Heat-bath dynamics of an Ising chain with second-neighbour coupling

Each site of an infinite chain has a spin + or −. A configuration's weight has a factor 2 for each pair of equal neighbours, 1/2 for each equal pair at distance 2 and 4 for each + spin. At rate 1 each site is redrawn given all the others. Bound the generator's gap Δ in equilibrium.

All bounds are rounded outwards (lower ones down, upper ones up). The percentage width comes from the printed bounds, as does the percentage after “at least”, which is rounded down.

Minus the generator is H = Σhᵢ, with projectors hᵢ = 1 − (conditional average over site i). In each context, with a dot for that site, the odds of +:− are
4:1 in ++·++ ++·−− +−·+− −+·−+ −−·++ −−·−−
16:1 in ++·+− −+·++ −+·−− −−·+−
1:1 in ++·−+ +−·++ +−·−− −−·−+
1:4 in +−·−+
64:1 in −+·+−

Path coupling gives Δ ≥ κ if a one-site difference between two copies always heals faster, by κ, than it spreads. It spreads to a neighbour at the difference of that neighbour's two flip rates. The worst contexts, one for each net rate:
context | healing rate | spreading rates at offsets −2,−1,1,2 | net
++++·+++− | 1 | 12/85, 3/10, 3/10, 48/1105 | 14/65
++++·++++ | 1 | 12/85, 3/10, 3/10, 12/85 | 2/17
+++−·++−+ | 1 | 3/10, 3/10, 48/1105, 3/10 | 25/442
++++·+−−+ | 1 | 12/85, 3/10, 3/10, 3/10 | −7/170
++−−·−−++ | 1 | 3/10, 3/10, 3/10, 3/10 | −1/5
So it fails.

H² is H plus anticommutators, and only nearby ones can be negative. They obey {hᵢ,hⱼ} ≥ −c(hᵢ + hⱼ), with c the largest canonical correlation below 1 between the two sites, given the rest. The leading cases at each distance, one for each nonzero value:
context | joint weights | c²
++··++ | [[4,1], [1,1]] | 3²/(5·2·5·2) = 9/100
++··+− | [[16,1], [4,1]] | 12²/(17·5·20·2) = 18/425
+−··+− | [[64,1], [64,4]] | 192²/(65·68·128·5) = 72/5525
−+··+− | [[64,4], [4,1]] | 48²/(68·5·68·5) = 0.0199
++·+·++ | [[64,16], [16,1]] | 192²/(80·17·80·17) = 0.0199
++·+·+− | [[256,16], [64,1]] | 768²/(272·65·320·17) = 0.00613
++·+·−+ | [[16,16], [4,1]] | 48²/(32·5·20·17) = 18/425
++·−·++ | [[4,4], [4,1]] | 12²/(8·5·8·5) = 9/100
+−·+·+− | [[64,4], [64,1]] | 192²/(68·65·128·5) = 72/5525
−+·+·+− | [[1024,64], [64,1]] | 3072²/(1088·65·1088·65) = 0.00189
So c ≤ 0.3 and 0.3 at distances 1 and 2: H² ≥ (1 − 2Σc)H has coefficient −1/5 and fails.

The transfer matrix on ++, +−, −+, −− is [[8,2,0,0], [0,0,4,4], [16,1,0,0], [0,0,8,2]]/2. From x⁴ − 5x³ + 3x² − 15x − 36 = 0 its top eigenvalue is 5.227, with left vector (1, 0.2060, 0.1534, 0.09746) and right (1, 1.227, 1.648, 1.559). Unrounded, these give P(+++) = 0.462, P(++−) = 0.142, P(+−+) = 0.0784, P(+−−) = 0.0741, P(−++) = 0.142, P(−+−) = 0.0109, P(−−+) = 0.0741, P(−−−) = 0.0175, which add up to 1 before rounding.

Upper bounds. A test function Σₓe^(ikx)uₓ gives Δ ≤ f/S, its Dirichlet form over its variance, per site. Below, [w] is 1 where the string w occurs and 0 elsewhere. For u = spin at k = π/3, f sums probability × rate × |change|² over one direction of each move that contributes: ++(−→+)++ 0.06759 × 4/5 × 4; ++(−→+)+− 0.005184 × 16/17 × 4; ++(−→+)−+ 0.05569 × 1/2 × 4; ++(−→+)−− 0.01317 × 4/5 × 4; −+(−→+)++ 0.005184 × 16/17 × 4; −+(−→+)+− 0.0003976 × 64/65 × 4; −+(−→+)−+ 0.004271 × 4/5 × 4; −+(−→+)−− 0.001010 × 16/17 × 4; +−(−→+)++ 0.05569 × 1/2 × 4; +−(−→+)+− 0.004271 × 4/5 × 4; +−(−→+)−+ 0.01147 × 1/5 × 4; +−(−→+)−− 0.002714 × 1/2 × 4; −−(−→+)++ 0.01317 × 4/5 × 4; −−(−→+)+− 0.001010 × 16/17 × 4; −−(−→+)−+ 0.002714 × 1/2 × 4; −−(−→+)−− 0.0006420 × 4/5 × 4. S is the Fourier sum of the covariances at all distances, and both come from unrounded values. The best few distinct bounds from each length of string, with k the best multiple of π/2 or π/3 for each u:
u | mean | covariance at distance 0, 1, … | k | S | f | Δ ≤
spin | 0.512 | 0.738, 0.128, −0.125 | π/3 | 1.084 | 0.6210 | 0.573
[++] | 0.603 | 0.239, 0.0977, −0.0107 | π/3 | 0.40854 | 0.27816 | 0.681
[+−] | 0.152 | 0.129, −0.0233, −0.0177 | π/2 | 0.1736 | 0.1552 | 0.895
[+++] | 0.462 | 0.249, 0.140, 0.0572 | π/3 | 0.3652 | 0.3227 | 0.884
[++−] | 0.142 | 0.122, −0.0201, −0.0201 | π/3 | 0.1255 | 0.1162 | 0.926
[+++−] | 0.108 | 0.0966, −0.0117, −0.0117, −0.0117 | π/3 | 0.127 | 0.135 | 1.07
Optimizing u on 3, 4, 5, 7, 9 sites (4, 8, 16, 64, 256 parameters, 0.4 s) gives Δ ≤ 0.5436, 0.5419, 0.5412, 0.5411, 0.5411 at k = 19π/48.

Lower bounds. Let εₘ be the least nonzero level of m consecutive terms with the worst fixed boundary. Terms more than 2 apart commute, so their products are ≥ 0, and ‖h‖ ≤ 1. Squaring the block and adding its translates, as Knabe did, then gives Δ ≥ (mεₘ − 2²)/(m − 2). Gosset and Mozgunov's weights j(m + 1 − j) on the terms give (225/196)(ε₈ − 8/15) at m = 8. A semidefinite program also finds a γ for which H² − γH splits into positive m-term pieces and positive distant products, so Δ ≥ γ.
m | largest matrix | εₘ ≥ | that boundary | Knabe | Gosset–Mozgunov | unknowns in the program | γ | seconds
3 | 8 | 0.6996 | ++…++ | none | none | 96 | 0.502 | 0.08
4 | 16 | 0.6300 | ++…−+ | none | none | 448 | 0.525 | 0.1
5 | 32 | 0.6062 | ++…++ | none | none | 1920 | 0.5358 | 1
6 | 64 | 0.6092 | ++…+− | none | none | – | not run | 0.05
7 | 128 | 0.5839 | ++…++ | 0.0174 | none | – | not run | 0.1
8 | 256 | 0.5838 | ++…++ | 0.111 | 0.0579 | – | not run | 0.4

So 0.5358 ≤ Δ ≤ 0.5411, a width of 0.98% of the upper bound. The level ε₈ exceeds Δ by at least 7.8%.